A one-dimensional cluster ABCD with contact forces

The real line holds one particle A of mass 1, one particle B of mass 4, one particle C of mass 1 and a fixed centre D. H = Σpᵢ²/2mᵢ + Σgᵢⱼδ(xᵢ − xⱼ) over six pairs (ħ = 1), where g(AB) = −1, g(AC) = −1, g(AD) = −4, g(BC) = −1, g(BD) = −1 and g(CD) = 1. Is ABCD stable, and where is the bottom E of its spectrum?

Decimal bounds, including those on the margin of stability, are rounded outwards (lower ones down, upper ones up). Percentages come from the printed bounds.

A pair of reduced mass μ has the cusp exp(−κ|x|), with κ = −μg: κ(AB) = 1 × 4/5 = 4/5, κ(AC) = 1 × 1/2 = 1/2, κ(AD) = 4 × 1 = 4, κ(BC) = 1 × 4/5 = 4/5, κ(BD) = 1 × 4 = 4 and κ(CD) = −1 × 1 = −1. So AB is bound at −½ × 4/5 × 1 = −2/5, AC is bound at −½ × 1/2 × 1 = −1/4, AD is bound at −½ × 4 × 4 = −8, BC is bound at −½ × 4/5 × 1 = −2/5 and BD is bound at −½ × 4 × 1 = −2.

Share each particle's kinetic energy equally among its attractive pairs (three for A, three for B, two for C), which then have reduced masses μ(AB) = 12/5, μ(AC) = 6/5, μ(AD) = 3, μ(BC) = 12/7 and μ(BD) = 12. Dropping the CD repulsion leaves E ≥ −Σμg²/2 = −1143/35 ≥ −32.6572.

Barta: E is at least the least Hψ/ψ of any positive ψ. The product ψ of the six cusps cancels every δ, and decays in each gap at the rate a = Σκ of the pairs spanning it. With vᵢ = −∂ᵢ ln ψ/mᵢ, the twelve orderings up to reflection have
ordering | a | v | Hψ/ψ = −Σ½mv² | probability, rounded to sum to 1
ABCD | 53/10, 93/10, 7 | −53/10, −1, 23/10, 0 | −1869/100 | 0.0044
ABDC | 53/10, 93/10, 3/10 | −53/10, −1, 0, 3/10 | −1609/100 | 0.1034
ACBD | 53/10, 23/5, 7 | −53/10, 7/10, −3/5, 0 | −1501/100 | 0.0090
ACDB | 53/10, 23/5, 28/5 | −53/10, 7/10, 0, 7/5 | −1821/100 | 0.0112
ADBC | 53/10, 43/10, 3/10 | −53/10, 0, 1, 3/10 | −1609/100 | 0.2236
ADCB | 53/10, 43/10, 28/5 | −53/10, 0, −13/10, 7/5 | −1881/100 | 0.0120
BACD | 28/5, 93/10, 7 | −7/5, −37/10, 23/10, 0 | −1341/100 | 0.0042
BADC | 28/5, 93/10, 3/10 | −7/5, −37/10, 0, 3/10 | −1081/100 | 0.0978
BCAD | 28/5, 43/10, 7 | −7/5, 13/10, −27/10, 0 | −841/100 | 0.0091
BDAC | 28/5, 23/5, 3/10 | −7/5, 0, 43/10, 3/10 | −1321/100 | 0.1978
CABD | 3/10, 23/5, 7 | −3/10, −43/10, −3/5, 0 | −1001/100 | 0.1582
CBAD | 3/10, 43/10, 7 | −3/10, −1, −27/10, 0 | −569/100 | 0.1693
The least value, in ADCB, proves E ≥ −1881/100 = −18.8100. The probabilities go as 1/Πa, and averaging with their unrounded values gives E ≤ −12.2581.

The v need not be a gradient. Squaring ∂ᵢ + mᵢvᵢ proves E ≥ −max Σ½mv² whenever the separation speeds of two neighbours, before and after their exchange, add up to at least −2g: 2 for AB, 2 for AC, 8 for AD, 2 for BC, 2 for BD and −2 for CD. The centre D keeps v = 0. The optimum rounds to this, with v reversed and negated in mirror images.
ordering | v | Σ½mv²
ABCD | −4.2, −0.67, 2.57, 0 | 13.02025
ABDC | −4.78, −0.84, 0, 0.57 | 12.99785
ACBD | −4.84, 0.47, −0.77, 0 | 13.00905
ACDB | −4.36, 0.97, 0, 1.23 | 13.00105
ADBC | −4.44, 0, 1.16, 0.95 | 12.99925
ADCB | −4.4, 0, −1.03, 1.18 | 12.99525
BACD | −1.48, −3.01, 2.84, 0 | 12.94365
BADC | −1.72, −3.66, 0, 0.84 | 12.9674
BCAD | −1.8, 0.25, −3.6, 0 | 12.99125
BDAC | −1.24, 0, 4.34, 1.01 | 13.00305
CABD | −1.36, −4.67, −0.76, 0 | 12.98445
CBAD | −1.6, −1.65, −3.56, 0 | 13.0618
In ADBC, for instance, AD has 4.44 + 3.56 = 8 with DABC, DB has 1.16 + 0.84 = 2 with ABDC and BC has −0.21 + 2.21 = 2 with ADCB. Hence E ≥ −13.0618.

For an upper bound, let the rate in a gap depend freely on the two groups that it separates: a = 4.8 for A–BCD, 5.8 for B–ACD, 0.81 for C–ABD, 8.6 for D–ABC, 9.4 for AB–CD, 5.1 for AC–BD and 5.4 for AD–BC.
ordering | probability, rounded to sum to 1 | v | Σ½mv² | contacts Σga
ABCD | 0.0117 | −4.8, −1.15, 0.8, 0 | 14.49 | −4.8 − 9.4 + 8.6 = −5.6
ABDC | 0.1238 | −4.8, −1.15, 0, 0.81 | 14.49 | −4.8 − 9.4 + 0.81 = −13.39
ACBD | 0.0215 | −4.8, −0.3, −0.875, 0 | 13.10 | −4.8 − 5.1 − 8.6 = −18.5
ACDB | 0.0319 | −4.8, −0.3, 0, 1.45 | 15.77 | −4.8 + 5.1 − 5.8 = −5.5
ADBC | 0.2155 | −4.8, 0, 1.1475, 0.81 | 14.48 | −19.2 − 5.4 − 0.81 = −25.41
ADCB | 0.0301 | −4.8, 0, −0.4, 1.45 | 15.81 | −19.2 + 5.4 − 5.8 = −19.6
BACD | 0.0096 | −1.45, −3.6, 0.8, 0 | 11.01 | −5.8 − 9.4 + 8.6 = −6.6
BADC | 0.1025 | −1.45, −3.6, 0, 0.81 | 11.01 | −5.8 − 37.6 + 0.81 = −42.59
BCAD | 0.0168 | −1.45, 0.4, −3.2, 0 | 9.405 | −5.8 − 5.4 − 34.4 = −45.6
BDAC | 0.1889 | −1.45, 0, 4.29, 0.81 | 13.74 | −5.8 − 20.4 − 0.81 = −27.01
CABD | 0.1274 | −0.81, −4.29, −0.875, 0 | 11.06 | −0.81 − 5.1 − 8.6 = −14.51
CBAD | 0.1203 | −0.81, −1.1475, −3.2, 0 | 8.082 | −0.81 − 5.4 − 34.4 = −40.61
The unrounded entries give E ≤ −12.6799, and sums of 3, 8 and 24 such functions give −12.7354, −12.7679 and −12.7890 (0.77 s).

Against E ≤ −12.7890, relative gaps are 155% for shared kinetic energy, 47% for Barta and 1.6% for the unrounded v, whose bound is −12.9997 (20 ms). Dropping the CD repulsion lowers that to −13.949. Uncertified, the optimum's multipliers (and the trial state) give probability 0.209 (0.212) to ADBC, 0.196 (0.197) to BDAC and 0.143 (0.133) to ABDC, the trial state's three likeliest orderings, while ⟨δ⟩ is 2.82 (2.65) for AB, 0.93 (0.76) for AC, 4.32 (4.29) for AD, 0.91 (0.81) for BC, 4.72 (4.83) for BD and 0.64 (0.67) for CD.

The same bound on the fragments gives thresholds of at least −12.4274 for C + ABD, −42/5 for AD + BC, at least −8.0562 for B + ACD, −9/4 for AC + BD, at least −2.1147 for A + BCD, at least −1.4035 for D + ABC and −2/5 for AB + CD. So ABCD is stable, by at least 0.3616, or about 2.8% of |E|.